Exactly solvable pieces for the spin-5/2 Heisenberg model on a bond-depleted body-centred cubic lattice, J = (1/4, 3/4, 3/4, −1)

Spins 5/2 sit on an infinite body-centred cubic lattice with 3/20 of its bonds removed. Its 3D cell has five sites (A, B1, B2, C1, C2), and C1(1,0,0) is C1 shifted by (1,0,0) cells. Each cell's 17 bonds form four symmetry classes:
class 1, J₁ = 1/4: A–C1, A–C1(1,0,0), A–C1(0,−1,0), A–C2, A–C2(1,0,0), A–C2(1,1,0) (making sheets)
class 2, J₂ = 3/4: B1–C2(0,0,−1), B1–C2(1,0,−1), B1–C2(0,−1,−1), B2–C1, B2–C1(1,0,0), B2–C1(1,1,0) (making sheets)
class 3, J₃ = 3/4: B1–B2, B1–B2(0,−1,0), B1–B2(−1,−1,0) (making sheets)
class 4, J₄ = −1: A–B1, A–B2(0,0,1) (making three-site paths)
H = Σ J Sᵢ·Sⱼ counts each bond once, with ħ = 1. Bound the ground-state energy per site, e.

Decimal bounds are rounded outwards (lower ones down, upper ones up). Gaps and percentages come from the printed numbers.

Let cₖ be the mean of ⟨S·S⟩ over class k. The classes have 6/5, 6/5, 3/5 and 2/5 bonds per site, so e = (3/10)c₁ + (9/10)c₂ + (9/20)c₃ − (2/5)c₄. An operator inequality on a small piece, averaged over its symmetry copies, constrains c₁, c₂, c₃ and c₄ in any state. Minimizing e under such constraints gives a lower bound. A piece's sites are numbered as listed, and a sum of spins shares its letter with its quantum number.

Single bonds allow −35/4 ≤ c₁, c₂, c₃, c₄ ≤ 25/4, so e ≥ −271/16, with the optimum c = (−35/4, −35/4, −35/4, 25/4).

Stars.
(a) On the four-arm star {C1, A, B2, B2(−1,0,0), B2(−1,−1,0)}, K = S₂+S₃+S₄+S₅ and T = S₁+K give S₁·K = (1/2)T(T+1) − (1/2)K(K+1) − 35/8, with minimum −55/2 at (K, T) = (10, 15/2) (next −25 at (9, 13/2), then −45/2 at (8, 11/2)). Its bonds 1–2 (class 1) and 1–3, 1–4, 1–5 (class 2) give c₁ + 3c₂ ≥ −55/2, which the last optimum's −35 violates.
(b) On the six-arm star {B1, B2, B2(0,−1,0), C2(0,0,−1), B2(−1,−1,0), C2(1,0,−1), C2(0,−1,−1)}, K = S₂+…+S₇ and T = S₁+K give S₁·K = (1/2)T(T+1) − (1/2)K(K+1) − 35/8, with minimum −40 at (K, T) = (15, 25/2) (next −75/2 at (14, 23/2), then −35 at (13, 21/2)). Its bonds 1–4, 1–6, 1–7 (class 2) and 1–2, 1–3, 1–5 (class 3) give 3c₂ + 3c₃ ≥ −40, which the last optimum's −105/2 violates.
(c) The six-arm star {C1, A, B2, A(−1,0,0), A(0,1,0), B2(−1,0,0), B2(−1,−1,0)} has the levels of (b). Its bonds 1–2, 1–4, 1–5 (class 1) and 1–3, 1–6, 1–7 (class 2) give 3c₁ + 3c₂ ≥ −40, which the last optimum's −105/2 violates.
By c₄ ≤ 25/4, (a), (b) and (c), e = (2/5)(−c₄) + (3/40)(c₁ + 3c₂) + (3/20)(3c₂ + 3c₃) + (3/40)(3c₁ + 3c₂) ≥ −5/2 − 33/16 − 6 − 3 = −217/16, now at c = (−25/4, −85/12, −25/4, 25/4).

Complete multipartite pieces.
(d) On the square {A, B2, C1, C1(1,0,0)} (opposite corners first), K = S₁+S₂, L = S₃+S₄ and T = K+L give K·L = (1/2)T(T+1) − (1/2)L(L+1) − (1/2)K(K+1), with minimum −30 at (K, L, T) = (5, 5, 0) (next −29 at (5, 5, 1)). Its bonds 1–3, 1–4 (class 1) and 2–3, 2–4 (class 2) give 2c₁ + 2c₂ ≥ −30, which the last optimum's −80/3 satisfies.
They gain nothing, as c = (−25/4, −85/12, −25/4, 25/4) still satisfies all 6 inequalities kept for these pieces. The others aren't listed here.

Trial states give upper bounds.
Point the spins in a plane, with A at 0°, B1 at 45°, B2 at 270°, C1 at 105°, C2 at 255°, and turn them by 0°, 0° and 45° per cell along the three axes. Then c₁ = (25/4)cos 105°, c₂ = (25/4)cos 165°, c₃ = (25/4)cos 135° and c₄ = (25/4)cos 45°, so e ≤ −9.6751.
Put B2 down and A, B1, C1 and C2 up, reversing with each step along the third axis. Then 0 of 6, 6 of 6, 3 of 3 and 0 of 2 bonds are antiparallel, so c = (25/4, −25/4, −25/4, 25/4) and e ≤ −145/16 = −9.0625.
On each antiparallel bond, with i up and j down, now apply exp(−2iθ SˣᵢSʸⱼ), and write s = sin θ, u = cos θ. These gates commute, and a partner of spin S shortens a site's mean spin by u^(2S). Summing 2S over a site's partners gives m = 0 (A), 30 (B1, B2) and 15 (C1, C2). With g = uᵐ⁻¹, a gated bond's ⟨S·S⟩ is multiplied by gᵢgⱼ + s(gᵢ + gⱼ), and any other's by u^(2S) for each partner that its ends don't share:
  c₁ = (25/4)u¹⁵
  c₂ = −(25/4)u⁴³ − (25/4)su¹⁴ − (25/4)su²⁹
  c₃ = −(25/4)u⁵⁸ − (25/2)su²⁹
  c₄ = (25/4)u³⁰
At s = 0.04, c ≈ (6.1754, −6.5300, −6.4549, 6.1017) and e ≤ −9.3697.

Each row keeps the pieces above it, except in the last column. Gaps run from the exact fractions above to the −9.6751 of the coplanar state, relative to its magnitude.
pieces added | inequalities kept for these pieces (the strongest for each left side) | e ≥ | gap | e ≥ from these and single bonds
single bonds | 8 | −16.9375 | 75% | −16.9375
stars | 28 | −13.5625 | 40% | −13.5625
complete multipartite pieces | 6 | −13.5625 | 40% | −15.0625
The last column also rests on:
  2c₂ + 2c₃ ≥ −30, from equal weights on the square {B1, C1, B2, B2(−1,−1,0)} (opposite corners first)
  for complete multipartite pieces, e = (3/20)c₂ + (2/5)(−c₄) + (3/20)(2c₁ + 2c₂) + (9/40)(2c₂ + 2c₃) ≥ −21/16 − 5/2 − 9/2 − 27/4 = −241/16
Of the inequalities kept in all rows together, 29 aren't printed above, as no bound in the table needs them.

So −13.5625 ≤ e ≤ −9.6751. The coplanar state, with c ≈ (−1.61762, −6.03704, −4.41942, 4.41942), leaves slack 1.8306 in c₄ ≤ 25/4, 7.7713 in (a), 8.6306 in (b) and 17.0360 in (c). Multiplied by 2/5, 3/40, 3/20 and 3/40, that is 19%, 15%, 33% and 33% of the gap of 3.8874. With e ≤ −9.6751, single bonds and the lettered inequalities force c₂ ≤ −0.680; c₃ ≤ 2.389; c₄ ≥ −3.469.

Varying J₁ alone also uses:
  3c₂ + c₃ ≥ −55/2, from equal weights on the four-arm star {B1, B2, C2(0,0,−1), C2(1,0,−1), C2(0,−1,−1)}
  6c₁ ≥ −40, from equal weights on the six-arm star {A, C1, C2, C1(1,0,0), C1(0,−1,0), C2(1,0,0), C2(1,1,0)}
The bound is then a broken line:
J₁ | optimal c | e ≥
0 to 3/8 | (−25/4, −85/12, −25/4, 25/4) | −187/16 − (15/2)J₁
3/8 to 2 | (−20/3, −20/3, −20/3, 25/4) | −23/2 − 8J₁